Eight spin-½ electrons on Haldane's sphere at 2l = 17 with Coulomb repulsion in the n = 2 level, total spin 1

N = 8 spin-½ electrons share the 18 orbitals of one Landau level on a sphere, a finite shell with l = 17/2. That is the value 2l = (5/2) N − 3 of Halperin's singlet ν = 2/5 state. With n_m the number of pairs of angular momentum 2l − m (spin triplets for odd m, singlets otherwise), and Haldane's pseudopotentials V_m as coefficients,
H = 0.6384 n₀ + 0.4629 n₁ + 0.497 n₂ + 0.4287 n₃ + 0.4793 n₄ + 0.37 n₅ + 0.3274 n₆ + 0.3009 n₇ + 0.2824 n₈ + 0.2685 n₉ + 0.258 n₁₀ + 0.2497 n₁₁ + 0.2433 n₁₂ + 0.2383 n₁₃ + 0.2345 n₁₄ + 0.2318 n₁₅ + 0.23 n₁₆ + 0.2292 n₁₇.
These are the rounded values for 1/r (in units of e²/εℓ) in the n = 2 Landau level, with r the chord in magnetic lengths ℓ and radius √(13/2). There is no neutralizing background. Bound the lowest energy E with total spin S = 1.

Bounds are rounded outwards (lower ones down, upper ones up), and the certificate's constant down. Gaps come from the printed numbers.

The 18 numbers n_m ≥ 0 sum to 28, of which S(S + 1)/2 + 3N(N − 2)/8 = 19 are triplets. Spread evenly over the pair states they give 10.597, the mean energy of all 4,151,196 states with S = S_z = 1. The best S = 1 vector in 206,986 occupation states (84 s) gives E ≤ 9.579. Gaps to the upper bound are given as shares of the 1.018 gained below that mean.

Minimizing ⟨H⟩ over mean n_m, under conditions that every state obeys, bounds E from below. The rank-k density multipole has the square G_k = 8 + 2 Σ R_k(m) n_m ≥ 0, where the 6j symbol in R_k(m) = 18(−1)^m{17/2 17/2 17−m; 17/2 17/2 k} makes it a polynomial in x = (17 − m)(18 − m)/161.5 − 1: R₁ = x, R₂ = (969 x² + 6 x − 323)/640. The spin density gives G′_k = 24 + 2 (Σ_triplet − 3 Σ_singlet) R_k n_m ≥ 0.
With G₁ alone, the minimum 9.234 has n₁ = 488/81, n₇ ≈ 12.98 and n₈ = 9, where R₁ ≈ 0.684, −0.319, −0.443 and G₁ = 0.
With G₁ and G₂ alone, the minimum 9.250 has n₁ ≈ 6.68, n₇ ≈ 9.53, n₈ = 9 and n₉ ≈ 2.79, where R₂ ≈ 0.211, −0.354, −0.212, −0.045 and G₁ = G₂ = 0.
With G₁, …, G₄ alone, the minimum 9.255 has n₁ ≈ 6.60, n₇ ≈ 10.57, n₈ = 9, n₉ ≈ 1.50 and n₁₇ ≈ 0.326, where R₄ ≈ −0.440, 0.066, −0.175, −0.361, 1.000 and G₁ = G₂ = G₄ = 0.
With G₁, …, G₅ alone, the minimum 9.385 has n₁ ≈ 7.08, n₆ = 9, n₇ ≈ 2.41, n₉ ≈ 3.23 and n₁₁ ≈ 6.28, where R₅ ≈ −0.465, −0.274, −0.360, 0.002, 0.417 and G₁ = G₄ = G₅ = 0.
Each row gives the bound, and the multipole that its minimum violates most (relative to its constant term), both from unrounded n_m.
conditions | E ≥ | gap | worst multipole | time
G_k, k ≤ 1 | 9.234 | 34% | G₅ = −11 | <1 ms
G_k, k ≤ 2 | 9.250 | 32% | G₅ = −9.5 | 1 ms
G_k, k ≤ 3 | 9.250 | 32% | G₅ = −9.5 | 1 ms
G_k, k ≤ 4 | 9.255 | 32% | G₅ = −11 | 2 ms
G_k, k ≤ 5 | 9.385 | 19% | G′₄ = −4.3 | 2 ms
G_k, k ≤ 6 | 9.385 | 19% | G′₄ = −4.3 | 3 ms
all G_k, G′_k | 9.385 | 19% | all ≥ 0 | 30 ms
Onsager's choice, subtracting the potential's own multipole expansion, gives 8.585 (gap 98%).

A rounded certificate for the full linear program subtracts
0.085 G₁ + 0.005 G₄ + 0.0161 G₅ + 0.0003 G₉ + 0.0001 G′₄ + 0.0014 (triplets − 19)
from H, leaving the constant −0.82700 and pair energies ≥ 0.36468. So E ≥ 28·0.36468 − 0.82700 ≥ 9.384. The best trial state's excess of 0.195 over that sits, by unrounded values, in G₅ (22%), n₁₄ (16%), n₁₆ (9%), n₁₅ (9%), G₄ (8%) and n₁₃ (7%), with the other 29% in smaller terms. The unrounded certificate, which isn't printed, proves the stronger 9.385.

For cubic O, O†O + OO† has no three-body part, so it constrains the n_m too. Its positivity for O = a†a†a† (T1: 46 blocks up to 6×6, 70 ms) leaves the bound as it is. Adding O = a†a†a (T2: 51 blocks up to 18×18, 0.3 s) gives 9.467 (gap 11%). In all, 9.467 ≤ E ≤ 9.579, with the lower bound from the run with T2, whose own certificate isn't printed.

The mean n_m for m ≤ 9 at each optimum, and the structure factor from all the unrounded n_m (uncertified):
m | x | spread evenly | linear program | + T1, T2 | best trial
0 | 0.89 | 1.84 | 0 | 0 | 0.01
1 | 0.68 | 4.10 | 6.84 | 5.24 | 6.32
2 | 0.49 | 1.63 | 0 | 0 | 0.08
3 | 0.30 | 3.60 | 0.36 | 2.47 | 3.00
4 | 0.13 | 1.42 | 0 | 0 | 0.15
5 | −0.03 | 3.10 | 0 | 2.29 | 2.30
6 | −0.18 | 1.21 | 8.25 | 3.50 | 2.50
7 | −0.32 | 2.61 | 3.26 | 4.99 | 2.70
8 | −0.44 | 1.00 | 0 | 1.89 | 1.19
9 | −0.55 | 2.11 | 3.07 | 2.37 | 1.64
G_k/8 for k = 1, …, 12, linear program: 0, 0.52, 1.97, 0, 0, 0.04, 0.99, 1.42, 0, 0.59, 1.61, 1.34.
+ T1, T2: 0.01, 0.19, 1.80, 0.27, 0.20, 0.65, 0.90, 0.81, 0.46, 0.72, 1.11, 0.89.
Best trial: 0.003, 1.08, 0.83, 0.40, 0.34, 0.47, 0.71, 0.78, 0.60, 0.59, 0.97, 0.97.

The same conditions, spin by spin:
S | E ≥ | E ≤
0 | 9.471 | 9.575
1 | 9.467 | 9.579
2 | 9.464 | 9.575
3 | 9.464 | 9.571
4 | 9.475 | 9.544
No spin is excluded for the ground state. A Zeeman term −B S_z forces S = 4 when B > 0.080.